The scattering length of the exponential potential in the s wave, bounded by its Born series

In the continuum in three dimensions, H = −∇² + g v(r) (ħ = 1, mass ½), with v(r) = e^(−r). At zero energy and ℓ = 0 the radial function R approaches 1 − a/r. How tightly do N Born terms confine a at g = −1.15 and g = 2, and what changes with v multiplied by e^(−r)?

Bounds are rounded outwards (lower ones down, upper ones up), as is the limit on the eigenvalues x, but coefficients in formulas go to the nearest. Percentages, except shares of μ, come from the printed numbers.

Expand r R = Σ(−g)ⁿfₙ from the free solution f₀ = r. Later orders are bounded and solve −fₙ₊₁″ = v fₙ with fₙ₊₁(0) = 0. Then a = m₀g − m₁g² + m₂g³ − …, with mₙ = fₙ₊₁(∞).

v f₀ = r e^(−r)
f₁ = 2 − (2 + r)e^(−r)
m₀ = 2
v f₁ = 2e^(−r) − (2 + r)e^(−2r)
f₂ = 5/4 − 2e^(−r) + (3/4 + r/4)e^(−2r)
m₁ = 5/4 = 1.25
v f₂ = 5e^(−r)/4 − 2e^(−2r) + (3/4 + r/4)e^(−3r)
f₃ = 23/27 − 5e^(−r)/4 + e^(−2r)/2 − (11/108 + r/36)e^(−3r)
m₂ = 23/27 ≈ 0.8518519
v f₃ = 23e^(−r)/27 − 5e^(−2r)/4 + e^(−3r)/2 − (11/108 + r/36)e^(−4r)
f₄ = 677/1152 − 23e^(−r)/27 + 5e^(−2r)/16 − e^(−3r)/18 + (25/3456 + r/576)e^(−4r)
m₃ = 677/1152 ≈ 0.5876736
m₄ = 7313/18000, m₅ = 218491/777600, m₆ = 863897/4445280

These are moments of a positive measure μ on the eigenvalues x of the Birman–Schwinger kernel K = √v (−∇²)⁻¹ √v, and a = ∫ g dμ/(1 + gx). Here Tr K = 1 and Tr K² = 1/2 = 0.5, which exceeds each x², so 0 < x < 1/1.41. For g > −1.41, Jensen's inequality for dμ shows that 2g/(1 + 5g/8) is below a for repulsion and above it for attraction. For x dμ it gives a ≤ 2g − (5g²/4)/(1 + 92g/135). For (1 − 1.41x)dμ, whose mean is (m₁ − 1.41m₂)/(m₀ − 1.41m₁) = 176/855, it gives a ≥ (27075g/80912)/(1 + 176g/855) + (134749g/80912)/(1 + 100g/141). With m₀m₂ − m₁² = 61/432, m₀m₃ − m₁m₂ = 191/1728 and m₁m₃ − m₂² = 3337/373248, the two-point Gauss rule sharpens the first formula to (2g + 77g²/244)/(1 + 191g/244 + 3337g²/52704). Decimals are shown rounded, while these formulas, the Born sums and the bounds use unrounded ones. The tables use such rules for N moments, fixing nodes at the ends of the range as needed (Radau, Lobatto), and gaps are relative to a as found by direct integration.

At g = −1.15 the sector has no bound state, since 1.15 < 1.41:
N | Born sum | lower | upper | gap
1 | −2.300 | −12.5 | −2.3 | 99%
2 | −3.953 | −11.27 | −8.1 | 31%
3 | −5.249 | −10.90 | −9.94 | 9.3%
4 | −6.277 | −10.64 | −10.257 | 3.7%
5 | −7.094 | −10.315 | −10.26978 | 0.44%
6 | −7.744 | −10.2728 | −10.270355 | 0.024%
7 | −8.261 | −10.270413 | −10.27036627 | 0.00045%
Direct integration (uncertified) gives −10.27036653, so the four-term sum misses by 39% and the Gauss rule by 0.13%.

At g = 2 the series diverges, its radius being below m₀/m₁ ≈ 1.600:
N | Born sum | lower | upper | gap
1 | 4.000 | 1.65 | 4.00 | 126%
2 | −1.000 | 1.777 | 1.933 | 8.4%
3 | 5.815 | 1.851 | 1.885 | 1.8%
4 | −3.588 | 1.86683 | 1.8738 | 0.37%
5 | 9.413 | 1.86715 | 1.867566 | 0.022%
6 | −8.570 | 1.8675152 | 1.867544 | 0.0015%
Direct integration (uncertified) gives 1.8675166, so the upper bound has 90% of the slack at N = 4.

With v multiplied by e^(−r):
v f₀ = r e^(−2r)
f₁ = 1/4 − (1/4 + r/4)e^(−2r)
m₀ = 1/4 = 0.25
v f₁ = e^(−2r)/4 − (1/4 + r/4)e^(−4r)
f₂ = 5/128 − e^(−2r)/16 + (3/128 + r/64)e^(−4r)
m₁ = 5/128 = 0.0390625
v f₂ = 5e^(−2r)/128 − e^(−4r)/16 + (3/128 + r/64)e^(−6r)
f₃ = 23/3456 − 5e^(−2r)/512 + e^(−4r)/256 − (11/13824 + r/2304)e^(−6r)
m₂ = 23/3456 ≈ 0.006655093
v f₃ = 23e^(−2r)/3456 − 5e^(−4r)/512 + e^(−6r)/256 − (11/13824 + r/2304)e^(−8r)
f₄ = 677/589824 − 23e^(−2r)/13824 + 5e^(−4r)/8192 − e^(−6r)/9216 + (25/1769472 + r/147456)e^(−8r)
m₃ = 677/589824 ≈ 0.001147800
Now Tr K = 1/4 = 0.25 and Tr K² = 1/32 = 0.03125, so 0 < x < 1/5.6. For g > −5.6, (675g/14656)/(1 + 31g/540) + (2989g/14656)/(1 + 5g/28) ≤ a ≤ g/4 − (5g²/128)/(1 + 23g/135). At g = −1.15 that is −0.351855 ≤ a ≤ −0.351748, around the integrated −0.35178727, a gap of 0.030% instead of 9.3%. The Gauss rule (g/4 + 77g²/7808)/(1 + 191g/976 + 3337g²/843264) gives a ≤ −0.35178695. Numerically, the largest x is 1/5.783 instead of 1/1.446, and its share of μ 89% again.